Testing whether energies add for a sextic single well

A particle on the line has H = −d²/dx² + V with V = 4x⁶ − x/4 (ħ²/2m = 1). E₀ is its lowest energy. Let e₁ and e₂ be the corresponding energies with V replaced by V₁ = 2x⁶ − x/4 and by V₂ = 2x⁶. Prove or refute the claim E₀ ≥ e₁ + e₂.

Bounds are rounded outwards (lower ones down, upper ones up). Percentages and bounds on e₁ + e₂ come from the rounded numbers as printed.

Adding the two Hamiltonians counts the kinetic energy twice, so the claim is not automatic. For real W(x), integrating ‖ψ′ + Wψ‖² by parts gives H = A†A + U, with A = d/dx + W and U = V + W′ − W². As A†A ≥ 0, H ≥ inf U, and a number lies under U if the difference can be written with no negative term.

For V₁. With W = bx³ + ax, U = (2 − b²)x⁶ − 2abx⁴ + (3b − a²)x² − x/4 + a, and inf U is largest near a = 1.21 and b = 0.881. For W = x³ + 7x/6,
  W′ = 3x² + 7/6 and W² = x⁶ + 7x⁴/3 + 49x²/36
  U = x⁶ − 7x⁴/3 + 59x²/36 − x/4 + 7/6
  U − 11/10 = x⁶ − 7x⁴/3 + 59x²/36 − x/4 + 1/15 = (15/64)(x − 8/15)² + x²(x² − 7/6)² + 25x²/576 ≥ 0
so e₁ ≥ 11/10 = 1.1.

For V₂. With W = bx³ + ax, U = (2 − b²)x⁶ − 2abx⁴ + (3b − a²)x² + a, and inf U is largest near a = 1.28 and b = 0.817. For W = 3x³/4 + 5x/4,
  W′ = 9x²/4 + 5/4 and W² = 9x⁶/16 + 15x⁴/8 + 25x²/16
  U = 23x⁶/16 − 15x⁴/8 + 11x²/16 + 5/4
  U − 5/4 = 23x⁶/16 − 15x⁴/8 + 11x²/16 = (23/16)x²(x² − 15/23)² + 7x²/92 ≥ 0
so e₂ ≥ 5/4 = 1.25.

For V. Take ψ = φ = e^(−3x²/2), so that ψ′/φ = −3x. Averaging over the normalized φ², x is Gaussian with mean 0 and variance 1/6, so ⟨x⟩ = 0, ⟨x²⟩ = 1/6 and ⟨x⁶⟩ = 5/72. Then
  kinetic = ⟨9x²⟩ = 3/2
  potential = ⟨4x⁶ − x/4⟩ = 5/18
and E₀ ≤ 3/2 + 5/18 = 16/9 < 1.78.

So E₀ ≤ 1.78 < 2.35 ≤ e₁ + e₂, and the claim is false. Numerically (uncertified) e₁ ≈ 1.357, e₂ ≈ 1.361 and E₀ ≈ 1.616, so the sum is off by 65% of the zero-point energy (1.70).